Weighted clusters for the spin-1/2 Heisenberg model on a bond-depleted checkerboard lattice, J = (1, 1, 0.2)

Spins 1/2 sit on an infinite checkerboard lattice with 1/3 of its bonds removed. Its 2D cell has four sites (A1, A2, B1, B2), and B2(0,−1) is B2 shifted by (0,−1) cells. Each cell's eight bonds form three symmetry classes:
class 1, J₁ = 1: A1–B1, A1–B2, A2–B1, A2–B2(0,−1) (making chains)
class 2, J₂ = 1: A1–A2(−1,0), A1–A2(−1,1) (making chains)
class 3, J₃ = 0.2: B1–B1(1,0), B2–B2(1,0) (making chains)
H = Σ J Sᵢ·Sⱼ counts each bond once, with ħ = 1. Bound the ground-state energy per site, e.

Bounds are rounded outwards (lower ones down, upper ones up). Unless stated otherwise, gaps and percentages come from the printed numbers.

Let c₁, c₂, c₃ be the means of ⟨S·S⟩ over each class. Then e = c₁ + 0.5 c₂ + 0.1 c₃. Adding angular momenta shows 2c₁ + c₂ ≥ −5/4 on a three-arm star (A1, B1, B2, A2(−1,0)), 2c₁ + c₃ ≥ −5/4 on a three-arm star (B1, A1, A2, B1(1,0)) and 2c₁ + 2c₂ ≥ −3/2 on a four-arm star (A1, B1, B2, A2(−1,0), A2(−1,1)). Multiplying by 0.3, 0.1 and 0.1 and summing gives e ≥ −0.6500.

Any state bounds e from above. These repeat a unit along the given cell vectors, perhaps with commuting or disjoint gates on top, so that interval arithmetic can evaluate them on the infinite lattice.
optimized unit | repeated by | e ≤
eight unentangled spins | (2,0) (0,1) | −0.4 + 10⁻⁶
eight spins with 16 commuting gates exp(−iθSᶻSᶻ), one a bond, in local axes | (2,0) (0,1) | −0.5286
one 16-site cluster | (2,1) (2,−1) | −0.5121
one 16-site cluster joined by two 4-site and one 3-site gate | (2,0) (0,2) | −0.5421

For Anderson's cluster bound, spread one cell's total couplings, 4 for c₁, 2 for c₂ and 0.4 for c₃, over the matching terms in a cluster, to make an operator W. Averaged over its symmetry copies, ⟨W⟩ = 4e in the ground state, so e ≥ λ/4 for its lowest eigenvalue λ. The weights can be tuned, and other terms added with weights that cancel over equivalent places, since neither changes that average. These are five of 46 clusters tried with tuned weights, each the best trade-off of bound and simplicity in its size range, except V, picked as a weaker contrast:
I, a class-1 bond with four of its six neighbours: A1, B1, A2(−1,0), B1(−1,0), B2, A2(−1,1)
II, A1 with its four neighbours and three further sites: A1, B1, B2, B1(−1,0), B2(−1,0), A1(−1,0), A2(−1,0), A2(−1,1)
III, A1 with its four neighbours and six further sites: A1, B1, B2, A2, A2(0,1), A1(1,0), A2(−1,0), A2(−1,1), B1(−1,0), B2(−1,0), A1(−1,0)
IV, a hexagon with seven of its ten neighbours: A1, B1, A2, A1(1,0), B2(1,0), B2, B1(1,0), A2(0,1), A2(−1,0), B1(−1,0), A2(−1,1), B2(0,−1), A2(1,1)
V, a hexagon with six of its ten neighbours and one further site: A1, B1, B1(1,0), A1(1,0), B2(1,0), B2, A2(1,0), A2(1,1), A1(2,0), A2, A2(0,1), A2(−1,0), A2(−1,1)

The table has certified lower bounds on e, with the number of free weights in brackets. The gap is from a row's best bound to the best trial state's energy, relative to that energy's magnitude, 0.5421.
cluster | sites | bonds by class | equal weights | tuned weights | added pair terms | added four-site terms | gap | seconds
I | 6 | 3+2+1 | −0.6709 | −0.6255 (3) | −0.6236 (6) | −0.6235 (12) | 15% | <0.1
II | 8 | 6+2+2 | −0.6275 | −0.6095 (2) | −0.5976 (4) | none free | 10% | 0.1
III | 11 | 8+4+2 | −0.6520 | −0.6020 (4) | −0.5900 (13) | −0.5892 (59) | 8.7% | 4
IV | 13 | 9+4+3 | −0.6463 | −0.5935 (13) | −0.5770 (50) | not run | 6.4% | 6
V | 13 | 8+6+2 | −0.6444 | −0.5957 (5) | −0.5839 (22) | not run | 7.7% | 1
On IV, tuned weights close 51% of the gap from −0.6463 and added pair terms 16%.

Number the sites of IV from 1 to 13. Each row's terms share its weight evenly.
for | terms | equal weight | mean in a ground state of that W | tuned weight
c₁ | 1–2 | 4/9 | −0.326 | 1.01
c₁ | 1–6 | 4/9 | −0.263 | 0.85
c₁ | 2–3 | 4/9 | −0.365 | 0.54
c₁ | 3–12 | 4/9 | −0.522 | 0.24
c₁ | 4–5 | 4/9 | −0.234 | 0.55
c₁ | 4–7 | 4/9 | −0.493 | 0.47
c₁ | 5–13 | 4/9 | −0.667 | 0.12
c₁ | 6–8 | 4/9 | −0.570 | 0.2
c₁ | 9–10 | 4/9 | −0.648 | 0.02
c₂ | 1–9 | 0.5 | −0.270 | 0.54
c₂ | 1–11 | 0.5 | −0.491 | 0.52
c₂ | 3–4 | 0.5 | −0.274 | 0.56
c₂ | 4–8 | 0.5 | −0.323 | 0.38
c₃ | 2–7 | 2/15 | −0.300 | 0.15
c₃ | 2–10 | 2/15 | −0.216 | 0.11
c₃ | 5–6 | 2/15 | −0.149 | 0.14
Equal weights let c₁ be −0.667 on 5–13 but −0.234 on the equivalent 4–5. Tuning gives these two terms the weights 0.12 and 0.55, and both means become −0.404 in a mixture of the tuned W's lowest states. For total Sᶻ = 1/2, 3/2, 5/2, 7/2, 9/2, W's lowest levels are −2.3736, −2.3323, −2.2300, −2.0494, −1.6247, and no other sector goes below the least of them. With these rounded weights, interval Cholesky factorization proves W ≥ −2.3737, so e ≥ −0.5935.

That optimum still tells apart operators that the lattice makes equivalent. Added terms equalize the sets (a), (b) and (c) in turn, each the best of up to four tried, using nine of the 37 further free weights.
set | added terms | mean just before its turn | weight
(a) | S·S on 1–4 | −0.144 | 0.29
(a) | S·S on 3–9 | −0.225 | −0.1
(a) | S·S on 8–11 | −0.300 | −0.13
(a) | S·S on 8–13 | −0.265 | −0.06
(b) | S·S on 1–12 | −0.171 | 0.25
(b) | S·S on 2–8 | −0.241 | −0.07
(b) | S·S on 3–6 | −0.232 | −0.04
(b) | S·S on 7–13 | −0.288 | −0.06
(b) | S·S on 10–11 | −0.388 | −0.08
(c) | S·S on 4–10 | −0.186 | 0.13
(c) | S·S on 5–11 | −0.255 | −0.05
(c) | S·S on 7–9 | −0.281 | −0.08
The 16 earlier weights are now 1.11, 1.04, 0.35, 0.12, 0.59, 0.47, 0.13, 0.17, 0.02, 0.63, 0.64, 0.41, 0.32, 0.11, 0.12, 0.17. With this rounding, W ≥ −2.3319, so e ≥ −0.5830, a gain of 0.0105. With unrounded weights, the three steps bring 47%, 40% and 13% of the gain. The table's −0.5770 comes from a separate certificate, with all 50 free weights tuned to seven decimals.

The best lower bound is the table's entry for IV with added pair terms, whose certificate isn't printed. So −0.5770 ≤ e ≤ −0.5421, which is 0.1421 to 0.1770 below the unentangled state's −0.4. Quantum Monte Carlo on 880 sites at temperature 1/40 gives an uncertified −0.5489 ± 0.0001, 81% of the way from the lower bound to the upper.
uncertified mean | optimum of cluster IV | best trial state | difference × coefficient in e
c₁ | −0.3976 | −0.3788 | 0.0188
c₂ | −0.3051 | −0.2839 | 0.0106
c₃ | −0.2679 | −0.2140 | 0.0054
The last column adds up to 0.0348, which differs from cluster IV's gap of 0.0349 owing to rounding.

Retuning cluster IV, without added terms, at other values of J₃ gives these bounds, beside its uncertified means:
J₃ | e ≥ | c₁ | c₂ | c₃
−0.4 | −0.5432 | −0.42 | −0.26 | −0.02
−0.2 | −0.5506 | −0.42 | −0.28 | −0.13
0 | −0.5683 | −0.42 | −0.30 | −0.22
0.4 | −0.6235 | −0.39 | −0.34 | −0.32
0.6 | −0.6571 | −0.37 | −0.36 | −0.35
1 | −0.7306 | −0.35 | −0.38 | −0.38
Used as a trial state at another J₃, the original ground state has energy e + (0.5 c₃)(J₃ − 0.2), which can't be below that row's bound. Since e ≤ −0.5421, J₃ = 1 gives c₃ ≥ (−0.7306 + 0.5421)/0.4 ≥ −0.472 and J₃ = −0.4 gives c₃ ≤ (−0.5432 + 0.5421)/(−0.3) ≤ 0.004.